Three-spin clusters in a Heisenberg magnet on a graph of six sites and nine bonds

Site i has spin sᵢ and spin vector Sᵢ (ħ = 1). Enclose the lowest eigenvalue E₀ of
  (a) H = 3S₁·S₂ + 3S₂·S₃ + 3S₂·S₄ + 3S₃·S₄ + 3S₃·S₅ + 3S₃·S₆ + 3S₄·S₅ + 3S₄·S₆ + 4S₅·S₆, with all spins 1/2
  (b) H = S₁·S₂ + 2S₂·S₃ + 2S₂·S₄ + 2S₃·S₄ + 2S₃·S₅ + 2S₃·S₆ + 2S₄·S₅ + 2S₄·S₆ + S₅·S₆, with all spins 1/2
  (c) H = S₁·S₂ + 2S₂·S₃ + 3S₂·S₄ + S₃·S₄ + 2S₃·S₅ + 2S₃·S₆ + 3S₄·S₅ + 3S₄·S₆ + 3S₅·S₆, with all spins 1/2

Bounds are rounded outwards (lower ones down, upper ones up). Percentages come from the rounded numbers as printed.

(a) Giving each term its own lowest eigenvalue, E₀ ≥ −21. On the doublets of three spins ½, the swaps 2Sᵢ·Sⱼ + ½ act as reflections in mirrors 60° apart. So a cluster with couplings u, v, w has the levels −(u + v + w)/4 ± R/2, with R² = u² + v² + w² − uv − uw − vw, and a quartet at (u + v + w)/4. Split H into these parts:
  (3/2)S₁·S₂ + (3/2)S₂·S₃ has R² = 9/4 + 9/4 − 9/4 = 9/4, minimum −3/2
  (3/2)S₁·S₂ + (3/2)S₂·S₄ has R² = 9/4, minimum −3/2
  (3/2)S₂·S₃ + (3/2)S₂·S₄ + (3/2)S₃·S₄ has R² = 9/4 + 9/4 + 9/4 − 9/4 − 9/4 − 9/4 = 0, minimum −9/8
  (3/4)S₃·S₄ + (3/4)S₃·S₅ + (3/4)S₄·S₅ has R² = 9/16 + 9/16 + 9/16 − 9/16 − 9/16 − 9/16 = 0, minimum −9/16
  (3/4)S₃·S₄ + (3/4)S₃·S₆ + (3/4)S₄·S₆ has R² = 0, minimum −9/16
  (9/4)S₃·S₅ + (9/4)S₃·S₆ + (7/4)S₅·S₆ has R² = 81/16 + 81/16 + 49/16 − 81/16 − 63/16 − 63/16 = 1/4, minimum −29/16
  (9/4)S₄·S₅ + (9/4)S₄·S₆ + (9/4)S₅·S₆ has R² = 81/16 + 81/16 + 81/16 − 81/16 − 81/16 − 81/16 = 0, minimum −27/16
The shared terms add up: 3/2 + 3/2 = 3 for S₁·S₂, S₂·S₃, S₂·S₄; 3/2 + 3/4 + 3/4 = 3 for S₃·S₄; 3/4 + 9/4 = 3 for S₃·S₅, S₄·S₅, S₃·S₆, S₄·S₆; 7/4 + 9/4 = 4 for S₅·S₆. So E₀ ≥ −35/4 = −8.75.

For an upper bound, take the state with
  the singlets S₁·S₂ = S₃·S₄ = S₅·S₆ = −3/4
A bond between separate factors of the state gives ⟨Sᵢᶻ⟩⟨Sⱼᶻ⟩. This gives ⟨H⟩ = 3·(−3/4) + 3·(−3/4) + 4·(−3/4) = −15/2 = −7.5.

Hence −8.75 ≤ E₀ ≤ −7.5, a gap of 17% of the trial energy's depth below the spectrum's mean (at 0). Numerically (uncertified) E₀ ≈ −7.5000, so the lower bound has all of the slack.

(b) Term by term, E₀ ≥ −12. Split H into these parts:
  (1/2)S₁·S₂ + (1/2)S₂·S₃ has R² = 1/4 + 1/4 − 1/4 = 1/4, minimum −1/2
  (1/2)S₁·S₂ + (1/2)S₂·S₄ has R² = 1/4, minimum −1/2
  (3/4)S₂·S₃ + (3/4)S₂·S₄ + (3/4)S₃·S₄ has R² = 0, minimum −9/16
  (3/4)S₂·S₃ + (3/4)S₃·S₅ has R² = 9/16 + 9/16 − 9/16 = 9/16, minimum −3/4
  (3/4)S₂·S₄ + (3/4)S₄·S₅ has R² = 9/16, minimum −3/4
  (1/4)S₃·S₄ + (1/4)S₃·S₅ + (1/4)S₄·S₅ has R² = 1/16 + 1/16 + 1/16 − 1/16 − 1/16 − 1/16 = 0, minimum −3/16
  S₃·S₄ + S₃·S₆ + S₄·S₆ has R² = 1 + 1 + 1 − 1 − 1 − 1 = 0, minimum −3/4
  S₃·S₅ + S₃·S₆ has R² = 1 + 1 − 1 = 1, minimum −1
  S₄·S₅ + S₄·S₆ + S₅·S₆ has R² = 0, minimum −3/4
Here 1/2 + 1/2 = 1 for S₁·S₂; 1/2 + 3/4 + 3/4 = 2 for S₂·S₃, S₂·S₄; 3/4 + 1/4 + 1 = 2 for S₃·S₄, S₃·S₅, S₄·S₅; 1 + 1 = 2 for S₃·S₆, S₄·S₆. So E₀ ≥ −23/4 = −5.75.

For an upper bound, take 3a − 2b − 2c, where a = (1,2)(3,5)(4,6), b = (1,5)(2,4)(3,6), c = (1,6)(2,3)(4,5) are products of singlets (↑↓ − ↓↑)/√2. Between two of them, Sᵢ·Sⱼ is −3/4 or 3/4 times the overlap if their bonds link i to j in an odd or even number of steps, and otherwise 0. So
  ⟨a|H|a⟩ = (3/4)(−1 − 2 − 2) = −15/4
  ⟨a|b⟩ = −1/4, ⟨a|H|b⟩ = (−3/16)(−1 − 2 − 2 + 2 − 2 − 2 − 2 − 2 + 1) = 15/8
  ⟨a|c⟩ = −1/4, ⟨a|H|c⟩ = (−3/16)(−1 − 2 − 2 + 2 − 2 − 2 − 2 − 2 + 1) = 15/8
  ⟨b|H|b⟩ = (3/4)(−2 − 2) = −3
  ⟨b|c⟩ = 1/4, ⟨b|H|c⟩ = (3/16)(−1 − 2 − 2 + 2 − 2 − 2 − 2 − 2 + 1) = −15/8
  ⟨c|H|c⟩ = (3/4)(−2 − 2) = −3
and ⟨H⟩ = [9·(−15/4) − 12·(15/8) − 12·(15/8) + 4·(−3) + 8·(−15/8) + 4·(−3)]/[9 − 12·(−1/4) − 12·(−1/4) + 4 + 8·(1/4) + 4] = −4.71.

Hence −5.75 ≤ E₀ ≤ −4.71, a gap of 22% of the trial energy's depth below the spectrum's mean (at 0). Numerically E₀ ≈ −4.7321, so the lower bound has 98% of the slack.

(c) Term by term, E₀ ≥ −15. Split H into these parts:
  S₁·S₂ + S₂·S₄ has R² = 1, minimum −1
  2S₂·S₃ + 2S₂·S₄ + S₃·S₄ has R² = 4 + 4 + 1 − 4 − 2 − 2 = 1, minimum −7/4
  2S₃·S₅ + 2S₃·S₆ has R² = 4 + 4 − 4 = 4, minimum −2
  3S₄·S₅ + 3S₄·S₆ + 3S₅·S₆ has R² = 9 + 9 + 9 − 9 − 9 − 9 = 0, minimum −9/4
Here 1 + 2 = 3 for S₂·S₄. So E₀ ≥ −7.

For an upper bound, take 4a − 3b − 3c, where a = (1,2)(3,5)(4,6), b = (1,5)(2,4)(3,6), c = (1,6)(2,3)(4,5). So
  ⟨a|H|a⟩ = (3/4)(−1 − 2 − 3) = −9/2
  ⟨a|b⟩ = −1/4, ⟨a|H|b⟩ = (−3/16)(−1 − 2 − 3 + 1 − 2 − 2 − 3 − 3 + 3) = 9/4
  ⟨a|c⟩ = −1/4, ⟨a|H|c⟩ = (−3/16)(−1 − 2 − 3 + 1 − 2 − 2 − 3 − 3 + 3) = 9/4
  ⟨b|H|b⟩ = (3/4)(−3 − 2) = −15/4
  ⟨b|c⟩ = 1/4, ⟨b|H|c⟩ = (3/16)(−1 − 2 − 3 + 1 − 2 − 2 − 3 − 3 + 3) = −9/4
  ⟨c|H|c⟩ = (3/4)(−2 − 3) = −15/4
and ⟨H⟩ = [16·(−9/2) − 24·(9/4) − 24·(9/4) + 9·(−15/4) + 18·(−9/4) + 9·(−15/4)]/[16 − 24·(−1/4) − 24·(−1/4) + 9 + 18·(1/4) + 9] = −576/101 ≤ −5.7029.

Hence −7 ≤ E₀ ≤ −5.7029, a gap of 23% of the trial energy's depth below the spectrum's mean (at 0). Numerically E₀ ≈ −5.7208, so the lower bound has 99% of the slack.